Weighted cluster bounds for the extended Hubbard model on a two-dimensional net with four-rings and four sites per cell at n = 1

Spin-½ electrons move on an infinite two-dimensional lattice with sites A, B, C and D in each cell. Each cell's bonds, with the far end's cell offset in brackets, are of four types:
  α: A–B, A–D
  β: A–C, C–A(1,0)
  γ: D–C(0,1), B–C(1,1)
  δ: A–A(1,1)
Coordination numbers are 6 for A, 2 for B and D, and 4 for C.

  H = Σ_bonds [−t T_ij + V q_i q_j] + Σ_sites (U/2) q_i²,

with T_ij = Σ_σ (c†_iσ c_jσ + h.c.) and q_i = n_i − 1. Here t = 1, V = −0.5 and U = 5. There is n = 1 electron per site, and e is the ground-state energy per site. How well do clusters of 2 to 8 sites bound e from below?

Bounds are rounded outwards (lower ones down, upper ones up), and levels are rounded down unless marked “about”. Unless stated otherwise, gaps and percentages come from the printed numbers.

Single bonds. Sharing each site's terms equally among its bonds writes H as a sum of two-site operators h.
  α, 2 per cell (1 = A, 2 = B): h = −T_12 − 0.5 q_1 q_2 + (5/12) q_1² + 1.25 q_2². With N = 0 to 4 electrons the lowest levels are 7/6, −0.25, 13/12 − (1/12)√745 ≥ −1.1913, −0.25 and 7/6.
  β, 2 per cell (1 = A, 2 = C): h = −T_12 − 0.5 q_1 q_2 + (5/12) q_1² + 0.625 q_2². The levels are 13/24, 25/48 − (1/48)√2329 ≥ −0.4846, −1.3726, 25/48 − (1/48)√2329 ≥ −0.4846 and 13/24.
  γ, 2 per cell (1 = D, 2 = C): h = −T_12 − 0.5 q_1 q_2 + 1.25 q_1² + 0.625 q_2². The levels are 1.375, 0.9375 − 0.0625√281 ≥ −0.1102, 1.1875 − 0.0625√1385 ≥ −1.1385, 0.9375 − 0.0625√281 ≥ −0.1102 and 1.375.
  δ, 1 per cell (1 = A, 2 = A): h = −T_12 − 0.5 q_1 q_2 + (5/12)(q_1² + q_2²). The levels are 1/3, −7/12, 2/3 − (2/3)√10 ≥ −1.4416, −7/12 and 1/3.
The minima add, so e ≥ [2 × (−1.1913) + 2 × (−1.3726) + 2 × (−1.1385) − 1.4416]/4 = −2.2116.

Upper bounds come from trial states. Uncorrelated sites, filled at random so as to minimize just the on-site terms, have energy 0. A Hartree–Fock state in a doubled cell (local spins up to 0.44, hardly any net spin) gives e ≤ −0.5669. Separate strips holding 6/7 of the bonds, in matrix-product states of bond dimension 120, give e ≤ −0.5541. A gap is the distance from a lower bound to −0.5669, relative to the energy 0.5669 gained over the uncorrelated sites.

Anderson's clusters. Averaging a ground state over the lattice's symmetries keeps its energy and gives equivalent terms equal means. The equivalent sites are B ~ D. So if a cluster operator h has the same total coefficient, for each type of term, as one cell of H, then 4e = ⟨h⟩, which is at least the lowest level λ of h over all sectors of particle number and Sᶻ. Particle–hole symmetry makes a chemical potential unnecessary. A cluster's means refer to the lowest state of h, or to a mixture if there are several. Several clusters (I, II, …) may share h, and then their λ add. In equal sharing, each of them counts once for every symmetric copy that it has per cell. The table gives the lower bound on e when each total is shared equally, and when the shares are optimized. Sites are named by position, so B10 is site B of cell (1,0).
row | sites | shape | bonds | largest sector | equal weights | optimized | gap | seconds
(a) | A00 B00 C00; B00 D10 C11; A00 B00 A11 | path; path; path | 1α 1β; 2γ; 1α 1δ | 9 | −1.5802 | −1.5291 | 170% | 0.1
(b) | A00 B00 C11; A00 C01 A11 | path; path | 1α 1γ; 1β 1δ | 9 | −1.5001 | −1.4371 | 154% | <0.1
(c) | A00 B00 A11 C11 | 4-ring | 1α 1β 1γ 1δ | 36 | −1.1038 | −1.0943 | 93% | <0.1
(d) | A00 B00 D00 C01 A11 | 4-ring, one dangling site | 2α 1β 1γ 1δ | 100 | −1.1202 | −1.0253 | 81% | 0.1
(e) | A00 B00 D10 A11 C11 | 4-ring, one dangling site | 1α 1β 2γ 1δ | 100 | −1.2184 | −1.0751 | 90% | 0.1
(f) | A00 B00 D00 C01 A11 C11 | two 4-rings | 2α 2β 2γ 1δ | 400 | −0.9571 | −0.9545 | 68% | 0.2
(g) | A00 B00 D10 A11 C11 A21 | 4-ring, two dangling sites | 1α 2β 2γ 1δ | 400 | −1.1021 | −0.9497 | 68% | 0.5
(h) | A00 B00 D00 C01 A11 B11 C11 | two 4-rings, one dangling site | 3α 2β 2γ 1δ | 1225 | −0.9492 | −0.8949 | 58% | 0.8
(i) | A00 B00 A10 D10 A11 C11 A21 | two 4-rings | 2α 2β 2γ 2δ | 1225 | −0.9281 | −0.9281 | 64% | 0.5
(j) | A00 B00 C00 A10 D10 A11 C11 A21 | two 4-rings, four 6-rings | 2α 4β 2γ 2δ | 4900 | −0.9261 | −0.8629 | 52% | 9
With equal weights (d) and (e) each lose to some smaller cluster. Optimized, (h) with 7 sites beats every equal-weight row. At equal size, optimized (g) beats (f) despite having fewer bonds.

Number the sites as listed, from 1. Row (a) has bonds α 12, β 13 in I, γ 13 23 in II and α 12, δ 13 in III. Its optimized weights round to
  h on I = −1.37 T_12 − 2 T_13 + 1.04 q_1² + 0.29 q_2² + 2.01 q_3² − 2.36 q_1 q_2 − q_1 q_3.
  h on II = −2(T_13 + T_23)/2 + 3.5(q_1² + q_2²)/2 + 0.49 q_3² − (q_1 q_3 + q_2 q_3)/2.
  h on III = −0.63 T_12 − T_13 + 1.92 q_1² − 0.46 q_3² + 1.21 q_2² + 1.36 q_1 q_2 − 0.5 q_1 q_3.
With 0, 1, 2, … electrons the lowest levels are about −0.02, −2.06, −3.051, −3.051, −3.051, −2.06, −0.02 on I; 2.99, 0.95, −0.85, −1.544, −0.85, 0.95, 2.99 on II; 3.53, 0.08, −1.518, −1.521, −1.518, 0.08, 3.53 on III. The proved minima give e ≥ [−3.0515 − 1.5436 − 1.5211]/4 ≥ −1.5291.

Row (f) has bonds α 12 13, β 45 56, γ 26 34, δ 15. Its optimized weights round to
  h = −2(T_12 + T_13)/2 − 2(T_45 + T_56)/2 − 2(T_26 + T_34)/2 − T_15 + 0.82 q_1² + 1.68 q_5² + 5(q_2² + q_3²)/2 + 2.5(q_4² + q_6²)/2 − (q_1 q_2 + q_1 q_3)/2 − (q_4 q_5 + q_5 q_6)/2 − (q_2 q_6 + q_3 q_4)/2 − 0.5 q_1 q_5.
The levels are about 6.50, 3.58, 0.82, −1.04, −2.45, −3.13, −3.818, −3.13, −2.45, −1.04, 0.82, 3.58, 6.50. The proved minimum gives e ≥ −3.8177/4 ≥ −0.9545.

Row (g) has bonds α 12, β 45 56, γ 25 35, δ 14. Its optimized weights round to
  h = −2 T_12 − 1.37 T_45 − 0.63 T_56 − 1.7 T_25 − 0.3 T_35 − T_14 + 1.6 q_1² + 0.75 q_4² + 0.15 q_6² + 5.01 q_2² − 0.01 q_3² + 2.5 q_5² − q_1 q_2 − 1.02 q_4 q_5 + 0.02 q_5 q_6 − 1.03 q_2 q_5 + 0.03 q_3 q_5 − 0.5 q_1 q_4.
The levels are about 6.50, 1.76, −1.59, −2.66, −3.59, −3.798, −3.799, −3.798, −3.59, −2.66, −1.59, 1.76, 6.50. The proved minimum gives e ≥ −3.7990/4 ≥ −0.9498. A separate certificate, not shown, has less rounded coefficients, and its own minimum over all particle numbers gives −0.9497.

Row (h) has bonds α 12 13 56, β 45 57, γ 27 34, δ 15. In its certificate, h is the sum over rows of the coefficient times the average of the operators.
operators | equal share | mean at equal shares (uncertified) | optimized coefficient, rounded
T_ij on α bonds, total −2:
  T_12, T_13 | 2/3 | 0.61 | −1.58
  T_56 | 1/3 | 0.81 | −0.42
q_i² on A, total 2.5:
  q_1² | 1/2 | 0.17 | 0.21
  q_5² | 1/2 | 0.28 | 2.29
q_i² on B and D, total 5:
  q_2², q_3² | 2/3 | 0.19 | 5.05
  q_6² | 1/3 | 0.09 | −0.05
q_i q_j on α bonds, total −1:
  q_1 q_2, q_1 q_3 | 2/3 | −0.04 | −0.87
  q_5 q_6 | 1/3 | −0.06 | −0.13
The terms that leave no choice add −2(T_45 + T_57)/2 − 2(T_27 + T_34)/2 − T_15 + 2.5(q_4² + q_7²)/2 − (q_4 q_5 + q_5 q_7)/2 − (q_2 q_7 + q_3 q_4)/2 − 0.5 q_1 q_5.
The levels are about 6.50, 3.63, 0.93, −1.02, −2.48, −3.20, −3.577, −3.579, −3.577, −3.20, −2.48, −1.02, 0.93, 3.63, 6.50. The proved minimum gives e ≥ −3.5793/4 ≥ −0.8949. Equal weights let ⟨T_56⟩ exceed ⟨T_12⟩ by 0.20, and the optimum brings both to about 0.84.

Reweighting (h) gains 0.0543, or 14% of its gap at equal weights. By the unrounded bounds of separate runs, reweighting only q_i² gives 76% of that gain, only T_ij gives 3% and only q_i q_j gives 2%. Reweighting all but q_i² gives 3%, all but T_ij gives 90% and all but q_i q_j gives over 99%.

The gap 0.3280 of (h) splits among the terms of H by the difference of their uncertified means:
term | coefficient per site | mean in the bound | in the best trial state | part of the gap
T_ij on α bonds | −0.5 | 0.841 | 0.595 | 0.123
T_ij on β bonds | −0.5 | 0.843 | 0.567 | 0.138
T_ij on γ bonds | −0.5 | 0.926 | 0.629 | 0.149
T_ij on δ bonds | −0.25 | 0.588 | 0.497 | 0.023
q_i² on B and D | 1.25 | 0.171 | 0.107 | −0.080
q_i² on C | 0.625 | 0.210 | 0.197 | −0.008
q_i q_j on β bonds | −0.25 | −0.063 | −0.040 | −0.006
q_i q_j on γ bonds | −0.25 | −0.073 | −0.049 | −0.006
Three smaller terms, not listed, make up −0.005.

Result: −0.8629 ≤ e ≤ −0.5669, a gap of 52%. The lower bound comes from row (j), by a separate certificate that is not shown.